Three lower bounds compared for a three-term power-law potential in four dimensions

(a) A particle in four dimensions has H = −∇² + V with V = r²/10 + r/2 + 5/r² (ħ²/2m = 1). E₀ is its lowest energy with angular momentum ℓ = 1. Bound E₀ by a solvable potential, by a factorization and by Temple's inequality.
(b) As in (a), with V = r²/2 + r/2 + 5/r².

Bounds are rounded outwards (lower ones down, upper ones up), and energy variances are rounded up. Gaps, percentages and ratios of misses come from the rounded numbers as printed.

(a) Writing ψ = rYf(r), with Y a spherical harmonic, makes f a radial function in 6 dimensions, with ∇²f = f″ + 5f′/r and weight r⁵.

The isotonic potential V₀ = 25r²/256 + 33/(64r²) has levels eₙ = (5/16)(4n + 25/4). Since
  r²(V − V₀ − 197/100) = 3r⁴/1280 + r³/2 − 197r²/100 + 287/64 = r(r − 8/3)²(3r/1280 + 41/80) + (56/75)(r − 205/84)² + 451/12096 ≥ 0
min–max gives E₀ ≥ 125/64 + 197/100 = 6277/1600.

For real W(r), integrating ‖f′ + Wf‖² by parts gives H = A†A + U, with A = d/dr + W and U = V + div W − W², where div W = W′ + 5W/r (it is enough to treat f that vanish near r = 0). As A†A ≥ 0, E₀ ≥ inf U, and a number lies under U if the difference can be written with no negative term. With W = kr + b + a/r, U = (1/10 − k²)r² + (1/2 − 2bk)r − 2ak − b² + 6k + (5b − 2ab)/r + (−a² + 4a + 5)/r², and inf U is largest near a = −1.00, b = 0.333 and k = 0.316. For W = 5r/16 + 5/16 − 1/r,
  div W = 15/8 + 25/(16r) − 4/r² and W² = 25r²/256 + 25r/128 − 135/256 − 5/(8r) + 1/r²
  U = 3r²/1280 + 39r/128 + 615/256 + 35/(16r)
  r(U − 81/20) = 3r³/1280 + 39r²/128 − 2109r/1280 + 35/16 = (3/1280)r(r − 3)² + (51/160)(r − 89/34)² + 37/10880 ≥ 0
so E₀ ≥ 81/20 = 4.05.

Let E₁ be the next level in this sector. The isotonic potential V₀ = 25r²/256 + 33/(64r²) has levels eₙ = (5/16)(4n + 25/4). Since
  r²(V − V₀ − 31/16) = 3r⁴/1280 + r³/2 − 31r²/16 + 287/64 = r(r − 5/2)²(3r/1280 + 131/256) + (621/1024)(r − 8/3)² + 37r/1024 + 11/64 ≥ 0
min–max gives E₁ ≥ 205/64 + 31/16 = 329/64 > 41/8. If E₁ ≥ ρ, then (H − E₀)(H − ρ) ≥ 0, so a state of mean energy η < ρ and variance σ² gives Temple's bounds η − σ²/(ρ − η) ≤ E₀ ≤ η.

For f = φ = r³ e^(−2r), (H + 4)f = (r²/10 + r/2 + 22/r − 16/r²)φ. Averaging over the normalized φ², ⟨rⁿ⁺¹⟩/⟨rⁿ⟩ = (n + 12)/4, so ⟨1/r⁴⟩ = 16/495, ⟨1/r³⟩ = 32/495, ⟨1/r²⟩ = 8/55, ⟨1/r⟩ = 4/11, ⟨r⟩ = 3, ⟨r²⟩ = 39/4, ⟨r³⟩ = 273/8 and ⟨r⁴⟩ = 4095/32. Then
  (f, (H + 4)f) = ⟨r²/10 + r/2 + 22/r − 16/r²⟩ = 39/40 + 3/2 + 8 − 128/55 = 717/88
  ‖(H + 4)f‖² = ⟨r⁴/100 + r³/10 + r²/4 + 22r/5 + 94/5 − 16/r + 484/r² − 704/r³ + 256/r⁴⟩ = 819/640 + 273/80 + 39/16 + 66/5 + 94/5 − 64/11 + 352/5 − 2048/45 + 4096/495 = 93597/1408
so η = −4 + 717/88 = 365/88 and σ² = 93597/1408 − (717/88)² < 0.0897. Thus E₀ ≥ 365/88 − 0.0897/(41/8 − 365/88) > 4.055.

So 4.055 ≤ E₀ ≤ 4.148, a gap of 6.2% of the height above the bottom of the well (1.51). Numerically (uncertified) E₀ ≈ 4.1268. On the same scale the lower bounds 3.923, 4.050 and 4.055 miss it by 13%, 5.1% and 4.8%, and the upper by 1.4%.

(b) The isotonic potential V₀ = 49r²/100 + 69/(25r²) has levels eₙ = (7/10)(4n + 36/5). Since
  r²(V − V₀ − 799/500) = r⁴/100 + r³/2 − 799r²/500 + 56/25 = (r − 2)²(r²/100 + 27r/50 + 9/25) + (81/500)(r − 20/9)² ≥ 0
min–max gives E₀ ≥ 126/25 + 799/500 = 3319/500.

With W = kr + b + a/r, U = (1/2 − k²)r² + (1/2 − 2bk)r − 2ak − b² + 6k + (5b − 2ab)/r + (−a² + 4a + 5)/r², and inf U is largest near a = −1.00, b = 0.167 and k = 0.707. For W = 7r/10 + 7/40 − 1/r,
  div W = 21/5 + 7/(8r) − 4/r² and W² = 49r²/100 + 49r/200 − 2191/1600 − 7/(20r) + 1/r²
  U = r²/100 + 51r/200 + 8911/1600 + 49/(40r)
  r(U − 269/40) = r³/100 + 51r²/200 − 1849r/1600 + 49/40 = (r − 2)²(r/100 + 919/3200) + (1/128)(r − 3)² + 19/3200 ≥ 0
so E₀ ≥ 269/40 = 6.725.

The isotonic potential V₀ = 49r²/100 + 69/(25r²) has levels eₙ = (7/10)(4n + 36/5). Since
  r²(V − V₀ − 79/50) = r⁴/100 + r³/2 − 79r²/50 + 56/25 = (r − 2)²(r²/100 + 27r/50 + 27/50) + 2/25 ≥ 0
min–max gives E₁ ≥ 196/25 + 79/50 = 471/50 > 28/3.

For f = φ = r^(7/2) e^(−3r), (H + 9)f = (r²/2 + r/2 + 36/r − 85/(4r²))φ. Averaging over the normalized φ², ⟨rⁿ⁺¹⟩/⟨rⁿ⟩ = (n + 13)/6, so ⟨1/r⁴⟩ = 6/55, ⟨1/r³⟩ = 9/55, ⟨1/r²⟩ = 3/11, ⟨1/r⟩ = 1/2, ⟨r⟩ = 13/6, ⟨r²⟩ = 91/18, ⟨r³⟩ = 455/36 and ⟨r⁴⟩ = 910/27. Then
  (f, (H + 9)f) = ⟨r²/2 + r/2 + 36/r − 85/(4r²)⟩ = 91/36 + 13/12 + 18 − 255/44 = 6263/396
  ‖(H + 9)f‖² = ⟨r⁴/4 + r³/2 + r²/4 + 36r + 59/4 − 85/(4r) + 1296/r² − 1530/r³ + 7225/(16r⁴)⟩ = 455/54 + 455/72 + 91/72 + 78 + 59/4 − 85/8 + 3888/11 − 2754/11 + 4335/88 = 148789/594
so η = −9 + 6263/396 = 2699/396 and σ² = 148789/594 − (6263/396)² < 0.352. Thus E₀ ≥ 2699/396 − 0.352/(28/3 − 2699/396) > 6.675.

So 6.725 ≤ E₀ ≤ 6.816, a gap of 3.3% of the height above the bottom of the well (2.76). Numerically (uncertified) E₀ ≈ 6.7813. On the same scale the lower bounds 6.638, 6.725 and 6.675 miss it by 5.2%, 2.0% and 3.9%, and the upper by 1.3%. Here the factorization comes 0.1063/0.0563 ≈ 1.9 times closer than Temple's inequality.